Inner projections for two electrons on a sphere

Two electrons on the surface of a sphere in ℝ³ have H = −½(∇₁² + ∇₂²) + V, with V = 0.5/r along the chord r, for unit radius. For a radius of 0.5 bohr the energy is E/0.25 hartree. E is the second level of symmetry ³P°, whose states are functions of r times z₁ − z₂.

Bounds are rounded outwards (lower ones down, upper ones up). Gaps come from the printed numbers.

Write the state as f(r) times the free state with orbital momenta 0 and 1. On f, H = 1 + K + V, and means ⟨…⟩ have the weight r³ on [0, 2]. Here Krᵏ = ¼k(k + 4) rᵏ − k(k + 2) rᵏ⁻², so Kr = −3/r + (5/4)r and Kr² = −8 + 3r². Its levels are 0, 3, 8, 15, … ⟨Krᵏ⟩ = 0 and ⟨r⟩ = 8/5 give ⟨r⁻¹⟩ = 2/3, ⟨r²⟩ = 8/3, ⟨r³⟩ = 32/7, ⟨r⁴⟩ = 8 and ⟨r⁵⟩ = 128/9.

Schwarz's inequality gives V ≥ |g⟩⟨g|/⟨g²/V⟩ for any g. Choosing g = (K − ε)f makes this weaker repulsion solvable: it lifts as many of K's levels above ε as the quadratic form G = ⟨fg⟩ + ⟨g²/V⟩ has negative directions. Try f = 1 − (3/8)r², with Kf = 3 − (9/8)r² and 1/V = r/0.5:
⟨f²⟩ = ⟨1 − (3/4)r² + (9/64)r⁴⟩ = 1 − 2 + 9/8 = 1/8
⟨rf²⟩ = ⟨r − (3/4)r³ + (9/64)r⁵⟩ = 8/5 − 24/7 + 2 = 6/35.
So G = (12/35)(ε − 3)² − (1/8)(ε − 3), negative from 3.000 to 3.365. Hence E − 1 ≥ 3.364.

At ε = 3.431, one of two levels must be lifted:
f = 1 + 0.272r − 0.534r²
g = −0.816/r + 0.841 − 0.593232r + 0.230154r²
⟨fg⟩ ≈ ⟨−0.816/r + 0.619048 + 0.071264r − 0.3802991r² + 0.37938778r³ − 0.12290224r⁴⟩ ≈ −0.073934
⟨g²/V⟩ ≈ ⟨1.331712/r − 2.745024 + 3.3508712r − 2.7468551r² + 1.4780865r³ − 0.54613887r⁴ + 0.10594173r⁵⟩ ≈ 0.073814.
G ≈ −0.000120 < 0, so E − 1 ≥ 3.431. Bazley's projection on 2, 3, 4, 8 and 16 of K's eigenfunctions gives 3.384, 3.418, 3.4274, 3.4335 and 3.43446.

Building f from the first n of 1, r, r², …, with Rayleigh–Ritz in the same, encloses E − 1. Gaps are relative to V's shift of this level, about 0.435.
n | lower | upper | gap | time
3 | 3.4319 | 3.4348 | 0.67% | 10 ms
4 | 3.434593 | 3.434612 | 0.0044% | 10 ms
6 | 3.4346109523 | 3.4346109578 | 1.3×10⁻⁶% | 20 ms
So 4.4346109523 ≤ E ≤ 4.4346109578.